Rydberg blockade on an 18-site patch of the honeycomb lattice, at detuning Δ = 0.5

18 atoms sit on a triangular grid of spacing 1 (dots are empty):
   1   2
 3   .   4
   5   6
 7   .   8
   9  10
11   .  12
  13  14
15   .  16
  17  18
A radius of 1.9 blockades 51 pairs. No such pair may be doubly excited. In units of half the Rabi frequency, H = −Σ σˣᵢ − Δk on the allowed configurations, where k counts excited atoms and Δ = 0.5. Bound the lowest energy E₀.

Bounds, including those on Hψ/ψ, ⟨k⟩ and the cliques' levels, are rounded outwards (lower ones down, upper ones up). Widths come from the printed bounds.

Keeping the blockade only inside the cliques {1,2,3}, {4,5,6,8}, {7,9,10,11}, {12,13,14,16}, {15,17,18} enlarges the space, which can only lower the energy. Each clique is then a superatom whose drive grows as √size, with lowest level −(0.5 + √(0.25 + 4×4))/2 > −2.266 and −(0.5 + √(0.25 + 4×3))/2 = −2, so E₀ ≥ −3×2.266 − 2×2 = −10.798.

Off-diagonal elements are ≤ 0, so E₀ ≥ min Hψ/ψ for any ψ > 0 (Barta). The N(k) configurations with k excitations leave at most F(k) atoms free to be excited. Take ψ = 0.6ᵏ. Then Hψ/ψ (last column) is lowest for an excited set that leaves the most free:
k | N | such a set | its free atoms | F | −k/0.6 − 0.5k − 0.6F ≥
0 | 1 | {} | {1…18} | 18 | −10.8
1 | 18 | {1} | {6…18} | 13 | −9.97
2 | 102 | {3,4} | {9…18} | 10 | −10.34
3 | 206 | {1,7,8} | {13…18} | 6 | −10.1
4 | 133 | {1,6,11,12} | {17,18} | 2 | −9.87
5 | 20 | {1,6,9,14,17} | {} | 0 | −10.84
So this ψ gives E₀ ≥ −10.84. From above, ψ = 0.55ᵏ weights the rows by N×0.3025ᵏ ≈ 1, 5.45, 9.33, 5.70, 1.11, 0.0507. The unrounded weights give ⟨k⟩ ≥ 2.028, so E₀ ≤ −(0.5 + 2/0.55)⟨k⟩ ≤ −8.38.

Now let ψ be any function of k. Barta gives E₀ ≥ −10.15 if every ratio r(k) = ψ(k+1)/ψ(k) has F(k)r(k) ≤ 10.15 − 0.5k − k/r(k−1). Rounding each down:
  r(0) = 10.15/18 → 0.563
  r(1) = (10.15 − 0.5 − 1/0.563)/13 → 0.605
  r(2) = (10.15 − 1 − 2/0.605)/10 → 0.584
  r(3) = (10.15 − 1.5 − 3/0.584)/6 → 0.585
  r(4) = (10.15 − 2 − 4/0.585)/2 → 0.656
and finally 10.15 − 2.5 − 5/0.656 ≈ 0.028 ≥ 0. This is a tridiagonal eigenproblem with squared off-diagonals (k+1)F(k) = 18, 26, 30, 24, 10. Rayleigh's upper bound replaces F(k) by its mean (k+1)N(k+1)/N(k), giving 18, 2²×102/18 ≈ 22.7, 3²×206/102 ≈ 18.2, 4²×133/206 ≈ 10.3, 5²×20/133 ≈ 3.76.

Barta's and Rayleigh's bounds, each optimized separately, with parameters counted after symmetry and widths relative to the 6.0652 that driving provably gains below −2.5:
  ψ(k), from the two tridiagonal eigenvalues (5 parameters): [−10.1454, −8.4345], 28%
  a factor per excited atom (5 parameters): [−10.7883, −8.4610], 38%
  × a function of k (9 parameters): [−9.9851, −8.4937], 25%
  × a factor per free atom (14 parameters): [−8.7682, −8.5588], 3.5%
  × pair factors at distance 2 in the blockade graph (23 parameters): [−8.6540, −8.5630], 1.5%
  eigenvector (all 480 configurations): [−8.5653, −8.5652]

Elsewhere ψ(k) gives [−3.65, −3.44] at Δ = −4, [−8.92, −7.48] at Δ = 0, [−14.74, −12.49] at Δ = 2 and [−100.51, −100.18] at Δ = 20. For large Δ the ends approach −5Δ − 10/Δ and −5Δ − 3.76/Δ.